Barta's bound for the XXZ model on an 8-site fragment of the triangular lattice

For 8 spins 1/2, H = Σ (−SᵢˣSⱼˣ − SᵢʸSⱼʸ − 0.5 SᵢᶻSⱼᶻ) over 11 bonds: 1–2, 1–3, 2–3, 3–4, 3–5, 4–5, 4–6, 5–6, 6–7, 6–8, 7–8. Bound the lowest energy E with total Sᶻ = 0, and the step from E to the lowest energy with Sᶻ = 1.

Bounds are rounded outwards (lower ones down, upper ones up) unless marked “about”, and the stars' minima are rounded down. Errors and the step's range come from the printed bounds.

Every exchange element is −1/2, though the graph has odd loops, so E ≥ min Hψ/ψ for any ψ > 0 on the 70 configurations with 4 spins down. If a counts antiparallel bonds, ψ = 1 has Hψ/ψ = −1.375 − 0.25a. As a is at most 8 and averages 11×2×4×4/(8×7) = 44/7, −3.375 ≤ E ≤ −2.946.

Take ψ = tᵃ with t = 1.05. Exchanging an antiparallel bond's spins adds −½t^(the change in a) to the diagonal energy. The worst configuration at each a:
a | configurations | down spins of the worst | Hψ/ψ
8 | 8 | {1,4,5,7} | 0.625 − ½(2 + 4t⁻¹ + 2t⁻²) ≥ −3.187
7 | 36 | {1,3,4,7} | 0.375 − ½(2t + 5) ≥ −3.175
6 | 12 | {1,4,5,6} | 0.125 − ½(2t² + 2t + 1 + t⁻²) ≥ −2.982
4 | 10 | {1,3,4,5} | −0.375 − ½(2t³ + t² + 1) ≥ −2.584
3 | 4 | {1,2,3,4} | −0.625 − ½(2t³ + 1) ≥ −2.283
So E ≥ −3.187. Raising t worsens the row a = 7, and lowering it a = 8. Numerically, those values of a hold 62% and 19% of the true state's weight.

For comparison, a star of d bonds with Sᶻ = m has its lowest level at −Δ/4 − ½√((d+1)²/4 + (Δ² − 1)m²) if |m| ≤ (d − 1)/2, where Δ = −0.5 is the zz coupling. Its polarized states, at Δd/4, lie higher. H is half the sum of the stars of 2, 3 and 4 bonds around every site, with the minima 0.125 − ½√(1.5² − 0.75×0.5²), 0.125 − 4/4 and 0.125 − ½√(2.5² − 0.75×0.5²), so E ≥ ½(−4×0.594 − 2×0.875 − 2×1.107) = −3.17.

The eigenvector certifies −3.03650 ≤ E ≤ −3.03649. Barta's and Rayleigh's bounds, each optimized, with parameters counted after symmetry and errors relative to that upper end:
  tᵃ (1 parameter): −3.178 (4.7%) and −3.010 (0.87%)
  a factor per bond (4 parameters): −3.059 (0.74%) and −3.03625 (0.0079%)
  + pairs at distance 2 (5 parameters): −3.0384 (0.063%) and −3.03645 (0.0013%)
  + all pairs (5 parameters): −3.0384 (0.063%) and −3.03645 (0.0013%)
Rayleigh's best t is about 1.152, and at its unrounded value Barta's bound is about −3.28.

With 3 spins down, such functions give [−2.9388, −2.93452]. So by them alone the step lies between −2.9388 + 3.03645 = 0.09765 and −2.93452 + 3.0384 = 0.10388. That sector's eigenvector certifies [−2.93454, −2.93453], and the two eigenvectors narrow the difference to [0.10195, 0.10197].